Completing the square for H₅⁴⁺ as an uneven chain

Nuclei 1–5, each of charge 1, are fixed on the z axis at 0, 0.5, 1.25, 2 and 2.5. An electron in ℝ³, at distances r₁, …, r₅ from them, has H = −½Δ − 1/r₁ − … − 1/r₅ in atomic units. We bound its ground energy E from below by an inequality that holds point by point.

Bounds are rounded outwards (lower ones down, upper ones up). Gaps, and the percentages of them closed, come from the printed numbers.

For any real vector field F, ‖∇ψ + Fψ‖² ≥ 0 shows that E is at least the infimum of W = V + ½div F − ½|F|², V being H's potential. With unit vectors uᵢ pointing away from the nuclei, div uᵢ = 2/rᵢ. So F = u₁ + u₂ + u₃ + u₄ + u₅ cancels V exactly, but reaches |F| = 5 far away and proves only E ≥ −12.5.

The point group D∞h makes the sites within {1,5} and {2,4} equivalent. The distances are
site | to 1 | to 2 | to 3 | to 4 | to 5
1 | 0 | 0.5 | 1.25 | 2 | 2.5
2 | 0.5 | 0 | 0.75 | 1.5 | 2
3 | 1.25 | 0.75 | 0 | 0.75 | 1.25

Keep those cusps but let F = Σ fᵢuᵢ weaken with tᵢ = rᵢ/(rᵢ + 1). Then V + ½div F = Σ [(fᵢ − Zᵢ)/rᵢ + ½uᵢ·∇fᵢ], Zᵢ being the charges. Tuning the coefficients, and then searching among round ones nearby, gives
f₁ = 1 − 0.5t₁² + t₁t₅,
f₂ = 1 − 2t₂ − t₂² + 0.5t₂t₃,
f₃ = 1 − 1.5t₃ + 0.5t₃(t₁+t₅) + t₃(t₂+t₄),
and the others by symmetry. Far away every t is 1, so Σ fᵢ = 2×1.5 + 2×(−1.5) + 2.5 = 2.5 and W = −3.125. At some nearer points, in floating point, with W from the two rounded columns before it:
point | all tᵢ | all fᵢ | V + ½div F | ½F² | W
midway 1–2 | 0.20 0.20 0.50 0.64 0.69 | 1.12 0.61 0.89 −0.52 0.90 | −2.942 | 0.291 | −3.233
midway 2–3 | 0.47 0.27 0.27 0.53 0.62 | 1.18 0.42 0.96 −0.27 1.10 | −3.657 | 0.018 | −3.675
midway 1–3 | 0.38 0.11 0.38 0.58 0.65 | 1.18 0.79 0.89 −0.38 1.04 | −3.917 | 0.088 | −4.005
midway 1–4 | 0.50 0.33 0.20 0.50 0.60 | 1.18 0.26 0.98 −0.20 1.12 | −3.605 | 0.109 | −3.714
1 beyond 1, seen from the centroid | 0.50 0.60 0.69 0.75 0.78 | 1.26 −0.35 1.34 −0.80 1.09 | −1.069 | 3.210 | −4.279
At a nucleus W stays finite, but can depend on the direction of approach: −3.25 ± 0.89 at 1, −4.42 ± 0.02 at 2 and −4.20 at 3. The lowest value that a search finds is −4.486, at the distances 0.77, 0.59, 0.96, 1.6, 2.1 from the nuclei. Points prove nothing between them, so interval arithmetic covers space, up to symmetry, with about 2000 boxes, and proves W ≥ −4.49 in all of them and beyond. Hence E ≥ −4.49.

W is concave in the coefficients, so tuning them is a convex problem. The proved floors below come from unrounded coefficients, tuned with a penalty on their size and a margin far away to spare boxes; the last column is the optimum without those, on sample points and uncertified. If ten million boxes give no proof, the penalty is raised, and the table counts only the last try. Gaps are measured from the top of −4.3166 ≤ E ≤ −4.3155, which 20 Sturmian shells give in 0.4 s.
terms in fᵢ | coefficients | E ≥ | gap/(−E) | boxes | time | optimum
tᵢ | 3 | −4.9 | 14% | 1000 | 0.4 s | −4.89
up to tᵢ² | 6 | −4.56 | 5.7% | 7000 | 0.6 s | −4.55
up to tᵢ⁴ | 12 | −4.45 | 3.1% | 50000 | 1.0 s | −4.45
up to tᵢ², tᵢtⱼ | 16 | −4.364 | 1.1% | 40000 | 1.2 s | −4.341
up to tᵢ³, tᵢtⱼ | 19 | −4.334 | 0.43% | 60000 | 1.5 s | −4.325
up to tᵢ⁴, tᵢtⱼ, tᵢ²tⱼ, tᵢtⱼ² | 42 | −4.3227 | 0.17% | 300000 | 3.7 s | −4.3173

From the optimum −4.55, two more powers of tᵢ close 43% of the gap, and the products tᵢtⱼ instead close 89%. Leaving out one product and its symmetric partners lowers the optimum −4.341 to −4.382 for t₂t₃ (0.75 apart), −4.368 for t₁t₃ (1.25 apart) and −4.360 for t₁t₂ (0.5 apart), but widens the fourth row's optimal gap by under a fifth for t₁t₄ (2 apart), t₁t₅ (2.5 apart) or t₂t₄ (1.5 apart).